A Delsarte–Yudin test of the axes through the 2-element subsets of 8 objects as a ground state of 1/r⁴ on ℝP⁶

N = 28 undirected axes in ℝ⁷ act as classical particles. Two at an angle θ have the distance r = sin θ. The energy E sums 1/r⁴ over all 378 pairs, and E₀ is its minimum. The candidate is the axes through the vectors in ℝ⁸ with 2 entries 6 and 6 entries −2, normalized, in the hyperplane of zero sum.

Bounds are rounded outwards (lower ones down, upper ones up).

Each has squared length 96. Moving j of the positive entries, in C(2, j) C(6, j) ways, lowers the dot product by 64j, so the inner product of the unit vectors is 1 − (2/3)j. For axes these inner products are squared.

With t = cos²θ, a pair has f(t) = 1/(1 − t)². The zonal polynomials of ℝP⁶ are P₁ = (7t − 1)/6, P₂ = (33t² − 18t + 1)/16, P₃ = (143t³ − 143t² + 33t − 1)/32, … Decimals are calculated from unrounded values, and then rounded.
t | partners n | f | P₁ | P₂ | P₃
1/9 | 27 | 81/64 | −1/27 | −1/27 | 25/729
So E/N = ½ Σ n f = 2187/128. The candidate's structure factors S_k = 1 + Σ n P_k are S₁ = 0, S₂ = 0, S₃ = 52/27, so it's a 2-design. Any configuration's S_k are sums of squares, and for h = Σ c_k P_k,
2E/N = 28c₀ − h(1) + Σ n (f − h) + Σ_(k≥1) c_k S_k.
A bound needs h ≤ f and c₁, c₂, … ≥ 0.

Equality needs h to touch f at the candidate's value of t, tangentially. That takes degree 1, which the design's strength covers. At t = 1/9, f = 81/64 and f′ = 729/256, so the tangent is h = 1215/896 + (2187/896) P₁. The slack f − h = (81/256)(t − 1/9)²(13 − 9t)/(1 − t)² is nonnegative on [0, 1).

Hence E₀/N ≥ (28c₀ − h(1))/2 = (28 × 1215/896 − 243/64)/2. Both slack sums vanish exactly on the candidate, so it is a ground state, and 17.08593 ≤ E₀/N ≤ 17.08594. Newton's products have no negative coefficient on P₁, P₂, …, so the proof works for every f with nonnegative derivatives: the candidate is universally optimal in Cohn and Kumar's sense.